BeB⁸⁺ at a bond length of 3, lowest δ state: a lower bound from the local energy, built term by term

An electron moves around two fixed nuclei on the z axis: A, of charge 5, at z = −1.5, and B, of charge 4, at z = 1.5. The boron nucleus is A, not B. The electron's distances are a from A and b from B. E is the lowest level with angular momentum 2 about the z axis. In atomic units, without the constant Coulomb energy between A and B,
  H = −∇²/2 + V, with V = −5/a − 4/b.
A large variational calculation gives E ≈ −2.66409 (computed), and the continuum for this symmetry starts at 0. The task is to prove a lower bound without a basis set.

The configurations are |a − b| ≤ 3 ≤ a + b. Let c = (a² + b² − 9)/(2ab), the cosine of the angle between the directions to A and B. The lowest state is unique and has no nodes beyond those that its symmetry forces, so it is χ times a function of a and b, where χ = (x + iy)². As ∇²χ = 0, ∇²(χf) = χΔf, where Δf = ∇²f + 2∇χ·∇f/χ. Then
  |∇a|² = 1, |∇b|² = 1, ∇a·∇b = c, Δa = 6/a, Δb = 6/b.

The local energy of φ = χ exp(−S) is
  W = Hφ/φ = V + ΔS/2 − |∇S|²/2.
For any state ψ of this form, integration by parts gives ⟨ψ|H − W|ψ⟩ = ∫|∇ψ − ψ∇φ/φ|²/2 ≥ 0, so E ≥ inf W (Barta's inequality). Here S must be finite inside the region. It may have cusps, but no kink across a surface, which would add a delta function to W. W is concave in the coefficients of S, so optimizing them is a convex problem with one constraint for each configuration, and only a few constraints are active. Adding a multiple of f to S changes W at the rate Δf/2 − ∇S·∇f. It can raise the best bound by at most its coefficient times the sum of these rates, weighted by the active constraints' Lagrange multipliers. Limits are for ε → 0⁺. Where W diverges, the constraint is that its leading coefficient is not negative, and the rates are those of that coefficient. The rates use the printed coefficients. Multipliers and optimized values are only computed. The multipliers add up to 1, apart from those where W diverges, and negligible ones are left out. “Proved” means that W ≥ the bound, with its denominators cleared, was verified rigorously for all configurations by Bernstein subdivision. Proved bounds are rounded down, and the gaps and their percentages come from the bounds and E as printed.

Start with S = αa + βb, for which
  W = (3α − 5)/a + (3β − 4)/b − α²/2 − β²/2 − αβc.
With β = 1.34 and α = 1.67, E ≥ −4.54 is proved, which leaves a gap of 1.9 to the computed E.
At the optimum, the active constraints are:
  (1) a = 2, b = 5 (on the axis, on the side of A): W = −α²/2 − αβ − β²/2 + 3α/2 + 3β/5 − 33/10, multiplier 1
  (2) a = 3 + ε, b = ε (at B): εW → 3β − 4, multiplier 0.8
  (3) a = ε, b = 3 + ε (at A): εW → 3α − 5, multiplier 0.5
Constraint (1) lies on a = b − 3, where
  W = (3β − 4)/b − (α + β)²/2 + (3α − 5)/(b − 3).

Each new term comes from a scan of simple ones, with constants sized from the variational wave function. Every candidate in turn is added, with all the coefficients roughly optimized, and one is picked by how much of the gap it closes, with a penalty for a long Δf. The other candidates shown are sampled afterwards, favouring those that gain, but leaving out any that beat it or nearly tie. Pairs of the candidates shown are tried too, though some may be skipped. A pair is kept only if it looks clearly better than those tried that include the term picked and have no tiny coefficient. The search also tries dropping a term that it added earlier, or changing any constant in it. These tries are reported only when they are adopted.

Round 1. About 55 candidates are tried for a term γf, including these:
  f = a², Δf = 14. It makes ε²W → −2γ² at a = 1/ε + 3, b = 1/ε, so γ = 0.
  f = ln(13 − a + b), Δf = −6/(a(13 − a + b)) + 6/(b(13 − a + b)) + 2(c − 1)/(13 − a + b)².
  f = ln(5 + a² + b²), Δf = 4(44 + 5a² + 5b²)/(5 + a² + b²)².
  f = ln(1 + b), Δf = 6/(b(1 + b)) − 1/(1 + b)².
Two more from the sample are left out, because their weighted sums of rates are unreliable.
With all the coefficients optimized again:
  f | rates at (1), (2), (3) | weighted sum | best γ | bound
  ln(13 − a + b) | −0.056, 0.3, −0.19 | 0.089 | 33 | −2.70
  ln(5 + a² + b²) | −0.91, 0, 0 | −0.91 | no gain (meaning under about 1% of what is left to gain)
  ln(1 + b) | −0.42, 3, 0 | 2.0 | no gain
Keep ln(13 − a + b), so that S = αa + βb + γ ln(13 − a + b).
With γ = 34, β = −1.87 and α = 3.91, E ≥ −2.707 is proved, which leaves a gap of 0.043.
At the optimum, the active constraints are:
  (1) a = 1.61, b = 3.18 (on the side of A): multiplier 0.8
  (2) a = 3.23, b = 1.57 (on the side of B): multiplier 0.2

Round 2. About 50 candidates are tried for a term δf, including these:
  f = 1/(a² + b²), Δf = −12(6 + a² + b²)/(a² + b²)³.
  f = ln(2 + a), Δf = 6/(a(2 + a)) − 1/(2 + a)².
  f = ln(2 + a + b), Δf = 6/(a(2 + a + b)) + 6/(b(2 + a + b)) − 2(1 + c)/(2 + a + b)².
  f = ab, Δf = 6a/b + 6b/a + 2c. It makes ε²W → −2δ² at a = 1/ε + 3, b = 1/ε, so δ = 0.
  f = ln(5 + a − b), Δf = 6/(a(5 + a − b)) − 6/(b(5 + a − b)) + 2(c − 1)/(5 + a − b)².
  f = ln(8 + a − b), Δf = 6/(a(8 + a − b)) − 6/(b(8 + a − b)) + 2(c − 1)/(8 + a − b)².
  f = b²/(10 + b²), Δf = 20(70 + 3b²)/(10 + b²)³.
The rates are left out, because not all their weighted sums are reliable.
With all the coefficients optimized again:
  f | best δ | bound
  1/(a² + b²) | 0.45 | −2.695
  ln(2 + a) | −0.56 | −2.694
  ln(2 + a + b) | −0.88 | −2.679
  ln(5 + a − b) | −0.40 | −2.697
  ln(8 + a − b) | −2.4 | −2.696
  b²/(10 + b²) | −1.0 | −2.695
Keep ln(2 + a + b), so that S = αa + βb + γ ln(13 − a + b) + δ ln(2 + a + b).
With δ = −0.88, γ = 33, β = −1.653 and α = 3.966, E ≥ −2.679 is proved, which leaves a gap of 0.015.
At the optimum, the active constraints are:
  (1) a = 1.9, b = 3.46 (on the side of A): multiplier 0.36
  (2) a = 1.63, b = 3.2 (on the side of A): multiplier 0.31
  (3) a = 3.5, b = 1.85 (on the side of B): multiplier 0.26
  (4) a = 0.7, b = 2.3 (between A and B, on the side of A): multiplier 0.07
Constraint (4) lies on a = 1.5 + 0.5ℓ, b = 1.5 − 0.5ℓ for some ℓ, where
  W = −6γ/((13 − ℓ)(3 + ℓ)) + 6γ/((13 − ℓ)(3 − ℓ)) − 2γ/(13 − ℓ)² + 2(15α + 3δ − 25)/(5(3 + ℓ)) + 2(15β + 3δ − 20)/(5(3 − ℓ)) − (α − β − 2γ/(13 − ℓ))²/2.

Round 3. Try other constants in the term ln(13 − a + b), written as ln(3 + k − a + b):
  k = 2: −2.7012
  k = 5: −2.6760
Keep k = 5, so that S = αa + βb + γ ln(8 − a + b) + δ ln(2 + a + b).
With δ = −0.886, γ = 13.6, β = −0.802 and α = 3.115, E ≥ −2.6764 is proved, which leaves a gap of 0.012.
At the optimum, the active constraints are:
  (1) a = 3.25, b = 2.07 (on the side of B): multiplier 0.46
  (2) a = 1.66, b = 3.36 (on the side of A): multiplier 0.44
  (3) a = 0.65, b = 2.35 (between A and B, on the side of A): multiplier 0.07
  (4) a = 1.9, b = 3.6 (on the side of A): multiplier 0.03

Round 4. About 45 candidates are tried for a term ηf, including these:
  f = ln(5 + (a − b)²), Δf = 12(a − b)/(a(5 + (a − b)²)) − 12(a − b)/(b(5 + (a − b)²)) + 4(1 − c)/(5 + (a − b)²) + 8(a − b)²(c − 1)/(5 + (a − b)²)².
  f = 1/(a + b), Δf = −6/(a(a + b)²) − 6/(b(a + b)²) + 4(1 + c)/(a + b)³.
  f = ln(5 + a − b).
  f = ln(5 + a² + b²).
  f = ln(4 − a + b), Δf = −6/(a(4 − a + b)) + 6/(b(4 − a + b)) + 2(c − 1)/(4 − a + b)².
  f = (a − b)², Δf = 28 − 12a/b − 12b/a − 4c.
With all the coefficients optimized again:
  f | rates at (1), (2), (3), (4) | weighted sum | best η | bound
  ln(5 + (a − b)²) | −0.080, −0.094, −0.34, −0.077 | −0.10 | −0.084 | −2.6676
  1/(a + b) | 0.040, 0.035, −0.65, 0.046 | −0.010 | no gain
  ln(5 + a − b) | −0.093, 0.042, 0.15, 0.034 | −0.013 | −0.21 | −2.6743
  ln(5 + a² + b²) | −0.194, −0.105, 1.58, −0.238 | −0.032 | no gain
  ln(4 − a + b) | 0.101, −0.0703, −0.257, −0.0574 | −0.0042 | −0.73 | −2.6738
  (a − b)² | −0.016, 0.059, 0.22, 0.048 | 0.035 | no gain
Keep ln(5 + (a − b)²), so that S = αa + βb + γ ln(8 − a + b) + δ ln(2 + a + b) + η ln(5 + (a − b)²).
With η = −0.084, δ = −0.893, γ = 11.6, β = −0.5607 and α = 2.8699, E ≥ −2.6678 is proved, which leaves a gap of 0.0037.
At the optimum, the active constraints are:
  (1) a = 2.46, b = 2.72 (on the side of A): multiplier 0.54
  (2) a = 3.19, b = 1.96 (on the side of B): multiplier 0.23
  (3) a = 1.55, b = 3.69 (on the side of A): multiplier 0.18
  (4) a = 0.43, b = 2.57 (between A and B, on the side of A): multiplier 0.05

Round 5. About 45 candidates are tried for a term ζf, including these:
  f = (a − b)².
  f = ln(4 − a + b).
  f = a². It makes ε²W → −2ζ² at a = 1/ε + 3, b = 1/ε, so ζ = 0.
  f = ab. It makes ε²W → −2ζ² at a = 1/ε + 3, b = 1/ε, so ζ = 0.
  f = (a − b)³, Δf = −18a²/b + 66a + 18b²/a − 66b − 12ac + 12bc.
With all the coefficients optimized again:
  f | rates at (1), (2), (3), (4) | weighted sum | best ζ | bound
  (a − b)² | 1.50, −0.166, −2.02, −10.4 | −0.11 | −0.012 | −2.6668
  ln(4 − a + b) | 0.0360, 0.122, −0.116, −0.603 | −0.0035 | −0.51 | −2.6658
  (a − b)³ | −1.1, 1.9, 4.0, 21 | 1.6 | 0.00080 | −2.6670
Keep ln(4 − a + b), so that S = αa + βb + γ ln(8 − a + b) + δ ln(2 + a + b) + η ln(5 + (a − b)²) + ζ ln(4 − a + b).
With ζ = −0.5, η = −0.09, δ = −0.895, γ = 12.97, β = −0.6145 and α = 2.9231, E ≥ −2.6659 is proved, which leaves a gap of 0.0018.
At the optimum, the active constraints are:
  (1) a = 1.58, b = 3.58 (on the side of A): multiplier 0.42
  (2) a = 2.37, b = 2.85 (on the side of A): multiplier 0.33
  (3) a = 3.4, b = 1.77 (on the side of B): multiplier 0.16
  (4) a = 1.25, b = 1.75 (between A and B, on the side of A): multiplier 0.07
  (5) a = 0.5, b = 2.5 (between A and B, on the side of A): multiplier 0.02
  (6) a = 3 + ε, b = ε (at B): εW → 3β + 3γ/5 + 3δ/5 + 3ζ − 9η/7 − 4, multiplier 0.00074

Round 6. About 40 candidates are tried for a term κf, including these:
  f = 1/(a² + b²).
  f = 1/(a + b).
  f = (a − b)³.
  f = a/(a + b), Δf = 6/(a(a + b)) − 2(4 + c)/(a + b)² − 6a/(b(a + b)²) + 4a(1 + c)/(a + b)³.
  f = ln(4 + a − b), Δf = 6/(a(4 + a − b)) − 6/(b(4 + a − b)) + 2(c − 1)/(4 + a − b)².
  f = ab/(5 + a + b), Δf = 6a/(b(5 + a + b)) + 6b/(a(5 + a + b)) + 2c/(5 + a + b) − 2a(4 + c)/(5 + a + b)² − 2b(4 + c)/(5 + a + b)² + 4ab(1 + c)/(5 + a + b)³.
The rates are left out, because not all their weighted sums are reliable.
With all the coefficients optimized again:
  f | best κ | bound
  1/(a² + b²) | no gain
  1/(a + b) | −0.0021 | −2.66581
  (a − b)³ | −0.00059 | −2.66560
  a/(a + b) | no gain
  ln(4 + a − b) | −0.023 | −2.66548
  ab/(5 + a + b) | no gain
Keep ln(4 + a − b), so that S = αa + βb + γ ln(8 − a + b) + δ ln(2 + a + b) + η ln(5 + (a − b)²) + ζ ln(4 − a + b) + κ ln(4 + a − b).
With κ = −0.023, ζ = −0.557, η = −0.079, δ = −0.895, γ = 13.56, β = −0.6797 and α = 2.988, E ≥ −2.6655 is proved, which leaves a gap of 0.0014.
The search went further, but those steps are left out, as each gained little or was not proved.

In all, S = 2.988a − 0.6797b + 13.56 ln(8 − a + b) − 0.895 ln(2 + a + b) − 0.079 ln(5 + (a − b)²) − 0.557 ln(4 − a + b) − 0.023 ln(4 + a − b)
gives E ≥ −2.6655. The gap is 0.075% of the first one, and 0.053% of the binding energy. Optimized, all the terms give −2.66548, and leaving out one that was added earlier would give:
  without ln(8 − a + b): −2.6752
  without ln(2 + a + b): −2.692
  without ln(5 + (a − b)²): −2.6704
  without ln(4 − a + b): −2.6675